The monomer–dimer gas on a three-dimensional net with coordination 3, 4 and 5

The infinite net has sites A, B, C and D in each cell (r₁,r₂,r₃). The bonds are A–B, A–B(−1,0,0), A–D(0,−1,0), B–C, B–C(1,0,0), C–D, C–D(−1,0,0), D–D(0,0,1) and their translates, where a bare letter means cell 0. Dimers cover bonds, no two sharing a site, with activity z = 1/4. Bound the pressure p = lim (ln Z)/N per site.

Bounds are rounded outwards (lower ones down, upper ones up). Gaps and percentages come from the printed numbers.

By Heilmann–Lieb the matching polynomial's roots are real, with squares x ≤ 4(5 − 1) = 16. So p is the mean of g(x) = ½ ln(1 + (1/4)x), whose derivatives alternate in sign. By Godsil, ⟨xᵏ⟩ counts closed walks of length 2k on the tree of self-avoiding paths.

From A, the paths of 1, 2, … steps number 3, 10, 30, 100, 292, and the closed walks of 2, 4, … steps 3, 3² + 2×3 + 4 = 19, 3³ + 2×3×10 + 2×3² + 4² + 30 = 151, then 1355 and 13115.
From B, the paths of 1, 2, … steps number 4, 10, 36, 104, 334, and the closed walks of 2, 4, … steps 4, 4² + 2×2 + 2×3 = 26, 4³ + 2×4×10 + 2×2² + 2×3² + 36 = 206, then 1826 and 17418.
From C, the paths of 1, 2, … steps number 4, 14, 40, 124, 370, and the closed walks of 2, 4, … steps 4, 4² + 2×3 + 2×4 = 30, 4³ + 2×4×14 + 2×3² + 2×4² + 40 = 266, then 2566 and 26086.
From D, the paths of 1, 2, … steps number 5, 16, 50, 144, 432, and the closed walks of 2, 4, … steps 5, 5² + 2 + 2×3 + 2×4 = 41, 5³ + 2×5×16 + 2² + 2×3² + 2×4² + 50 = 389, then 3953 and 41817.
With two rings of 4 bonds per cell, the mean first departs from that on the tree of all non-reversing paths at k = 4: 2429 − 8×2/4 = 2425.

For k = 0, 1, …, the moments mₖ = ⟨xᵏ⟩ begin 1, 4, 29, 253, 2425, 24609, 259448, 2810651. The means of (16 − x)xᵏ begin 12, 35, 211, 1623, 14191, 134296.

A Gauss, Radau or Lobatto rule replaces the spectrum by a few weighted nodes with the same moments up to order K, fixing none, one or both ends of x's range as nodes. The others are the roots of a polynomial that is orthogonal under the weight which vanishes at those ends. The rule integrates a Hermite interpolant of g, whose remainder has one sign, so rules with a node at 0 give lower bounds and the others upper bounds.
K = 1: Lobatto gives (3/4) g(0) + (1/4) g(16), so p ≥ 0.201.
   Gauss gives g(4), so p ≤ 0.347.
K = 2: Radau gives (13/29) g(0) + (16/29) g(29/4), so p ≥ 0.285.
   Radau gives (144/157) g(35/12) + (13/157) g(16) ≈ 0.251 + 0.067, so p ≤ 0.318.
K = 3: Lobatto gives 0.3871 g(0) + 0.58223 g(211/35) + (171/5584) g(16) ≈ 0 + 0.2676 + 0.0246, so p ≥ 0.2922.
   Gauss, from the roots of 13x² − 137x + 171, gives 0.666024 g(1.44680) + 0.3339758 g(9.091658) ≈ 0.102812 + 0.197994, so p ≤ 0.3009.
K = 4: Radau, from the roots of 171x² − 2363x + 6316, gives 0.2886 g(0) + 0.494888 g(3.62248) + 0.216480 g(10.1962) ≈ 0 + 0.15955 + 0.13711, so p ≥ 0.2966.
   Radau, from the roots of 1307x² − 12091x + 12284, gives 0.6039 g(1.162) + 0.38425 g(8.089) + 0.011882 g(16) ≈ 0.0770 + 0.2125 + 0.0096, so p ≤ 0.2991.
K = 5: Lobatto, from the roots of 3071x² − 38558x + 90043, gives 0.2630 g(0) + 0.47179 g(3.1013) + 0.2606 g(9.454) + 0.004568 g(16) ≈ 0 + 0.135400 + 0.158052 + 0.003676, so p ≥ 0.29712.
   Gauss, from the roots of 1823x³ − 30955x² + 128072x − 75812, gives 0.47458 g(0.70808) + 0.3745050 g(5.403974) + 0.1509122 g(10.86820) ≈ 0.038675 + 0.160071 + 0.099069, so p ≤ 0.29782.
K = 6: Radau, from the roots of 75812x³ − 1530841x² + 8691381x − 12147844, gives 0.2137 g(0) + 0.3915 g(2.083) + 0.2841 g(6.803) + 0.11071 g(11.306) ≈ 0 + 0.08206 + 0.14113 + 0.07428, so p ≥ 0.29747.
   Radau, from the roots of 1515868x³ − 23878423x² + 89275211x − 45544908, gives 0.4404 g(0.6040) + 0.37291 g(4.8131) + 0.18491 g(10.335) + 0.001755 g(16) ≈ 0.03097 + 0.14729 + 0.11801 + 0.00141, so p ≤ 0.29768.

Gaps are relative to the last row's midpoint, p ≈ 0.298, and some odd K are skipped.
K | p ≥ | p ≤ | gap/p
6 | 0.29747 | 0.29768 | 0.070%
7 | 0.297514 | 0.297575 | 0.020%
8 | 0.297544 | 0.297564 | 0.0067%
10 | 0.2975507 | 0.2975526 | 0.00064%
12 | 0.29755139 | 0.29755158 | 6.4×10⁻⁵%
These rules and 15 exact moments took 4 s. The Mayer series begins 1/2 − 29/64 + 253/384 − 2425/2048 ≈ −0.4784, with growing terms from the second on. Over a range of z, K = 8 gives:
z | p ≥ | p ≤
1/16 | 0.103875 | 0.103876
1/8 | 0.181487 | 0.181489
1/4 | 0.297544 | 0.297564
1/2 | 0.45566 | 0.45594
1 | 0.6536 | 0.6558
5/2 | 0.964 | 0.978

The covered share of the sites is ρ = ⟨zx/(1 + zx)⟩. Its derivatives in x alternate too, and the rules without the top node are Padé approximants. These are the first few.
ρ ≤ 4z/(1 + 4z) = 0.5000
ρ ≥ 16z/(4 + 29z) ≥ 0.3555
ρ ≤ (52z + 171z²)/(13 + 137z + 171z²) ≤ 0.4089
ρ ≥ (684z + 4493z²)/(171 + 2363z + 6316z²) ≥ 0.3906
ρ ≤ (7292z + 70953z² + 75812z³)/(1823 + 30955z + 128072z² + 75812z³) ≤ 0.3969
K = 12 gives 0.3952786 ≤ ρ ≤ 0.3952809. The Bethe approximation, which ignores rings, gives p ≈ 0.297471, and that lies 0.027% of p below the lower bound.